Three different atoms in a one-dimensional trap

Atoms A, B and C of masses 1, 6 and 1 move on a continuous line, each in a harmonic trap with ħ = ω = 1. Pairs repel by gδ(x − x′), with g(AB) = 1, g(AC) = 0.5 and g(BC) = 5. E is the third level of even parity of the internal motion, without the centre of mass's ½.

Bounds are rounded outwards (lower ones down, upper ones up). Gaps come from the printed numbers.

In mass-scaled coordinates this is a plane oscillator, where a pair of reduced mass μ makes a δ line of strength γ = g√μ: 1√(6/7) = 0.92582 for AB, 0.5√(1/2) = 0.35355 for AC and 5√(6/7) = 4.6291 for BC. Each ordering fills a wedge of angle φ, with cos²φ = (6/7) × (1/2)/1² = 3/7 (49.11°) for BAC, cos²φ = (6/7) × (6/7)/6² = 1/49 (81.79°) for ABC and cos²φ = (1/2) × (6/7)/1² = 3/7 (49.11°) for ACB. Free levels are 1, 3, 3, 3, 5, 5, 5, 5, …, and hard cores on all three pairs give 1 + 180°/49.11° in ACB, so 3 ≤ E ≤ 4.666.

In the free states with (2, 0), (1, 1) and (0, 2) quanta along and across AB, √π V = 0.92582 × [[1, 0, 0], [0, 0, 0], [0, 0, 1/2]] + 0.35355 × [[17/49, 0.1000, 18/49], [0.1000, 36/49, 0.2499], [18/49, 0.2499, 41/98]] + 4.6291 × [[0.4802, 0.0939, 0.0300], [0.0939, 0.0600, −0.1938], [0.0300, −0.1938, 0.9598]] ≈ [[3.271, 0.470, 0.269], [0.470, 0.537, −0.809], [0.269, −0.809, 5.054]], with eigenvalues 0.309, 3.341 and 5.213, so first order estimates 3 + 3.341/√π = 4.885, beyond even the hard-core value.

Weinstein weakens each line by letting it act on only n Hermite modes. With G their free resolvent, each negative eigenvalue of 1/γ + G(ε) is a level lifted above ε. Take ε = 3.24 and the mode exp(−x²/2), which leaves 2.74 for the motion across. On one line G = Γ(−1.12)/2Γ(−0.62) = −1.07059. Between lines √π G = Σⱼ C(2j, j) 4⁻ʲ cos²ʲφ/(2j + 1 − ε):
AB and AC: −1/2.24 − (3/14)/0.24 + (27/392)/1.76 + (135/5488)/3.76 + 0.00922/5.76 + …, so the whole series gives G = −0.72856
AB and BC: −1/2.24 − (1/98)/0.24 + (3/19208)/1.76 + 2.66×10⁻⁶/3.76 + 4.74×10⁻⁸/5.76 + …, so G = −0.27581
AC and BC: −1/2.24 − (3/14)/0.24 + (27/392)/1.76 + (135/5488)/3.76 + 0.00922/5.76 + …, so G = −0.72856.
On AB, AC and BC, 1/γ + G = [[1.08012 − 1.07059, −0.72856, −0.27581], [−0.72856, 2.82843 − 1.07059, −0.72856], [−0.27581, −0.72856, 0.21602 − 1.07059]], with eigenvalues −1.23, −0.0029 and 2.14. Of four free levels under 3.24, two can stay, so E ≥ 3.24. At 3.29, [[0.222, −0.635, −0.266], [−0.635, 1.971, −0.635], [−0.266, −0.635, −0.642]] lifts one of four, too few.

Rayleigh–Ritz with polynomials in each wedge's polar coordinates gives upper bounds. Gaps are relative to the shift from 3, about 0.999.
n | trial functions | lower | upper | gap | time
1 | hard cores | 3.24 | 4.67 | 143% | 0.12 s
2 | 19 | 3.989 | 4.082 | 9.3% | 0.14 s
4 | 61 | 3.99917 | 3.99930 | 0.013% | 0.17 s
8 | 127 | 3.9992540 | 3.9992573 | 0.00033% | 0.25 s
16 | 271 | 3.99925696 | 3.99925717 | 2.1×10⁻⁵% | 0.52 s
So 3.99925696 ≤ E ≤ 3.99925717. Eight modes give 3.731 without AB (whose trial ⟨V⟩ is 0.184), 3.987 without AC (whose trial ⟨V⟩ is 0.009) and 3.286 without BC (whose trial ⟨V⟩ is 0.209).

The same methods enclose the other low levels of this symmetry.
level | free | bounds (lower at n = 8) | all cores hard
lowest | 1 | [2.2804, 2.2816] | 1 + 180°/81.79° ≈ 3.201 in ABC
second | 3 | [3.141062, 3.141065] | 1 + 180°/49.11° ≈ 4.665 in BAC
fourth | 3 | [4.1569, 4.1598] | 3 + 180°/81.79° ≈ 5.201 in ABC
fifth | 5 | [5.071905, 5.071908] | 1 + 360°/81.79° ≈ 5.402 in ABC
sixth | 5 | [5.128847, 5.128852] | 3 + 180°/49.11° ≈ 6.665 in BAC

Scaling all couplings:
g(AB), g(AC), g(BC) | lower at n = 16 | upper
0.1, 0.05, 0.5 | 3.1815705 | 3.1815740
0.5, 0.25, 2.5 | 3.703520 | 3.703565
2, 1, 10 | 4.2578130 | 4.2578213
10, 5, 50 | 4.5829848 | 4.5829858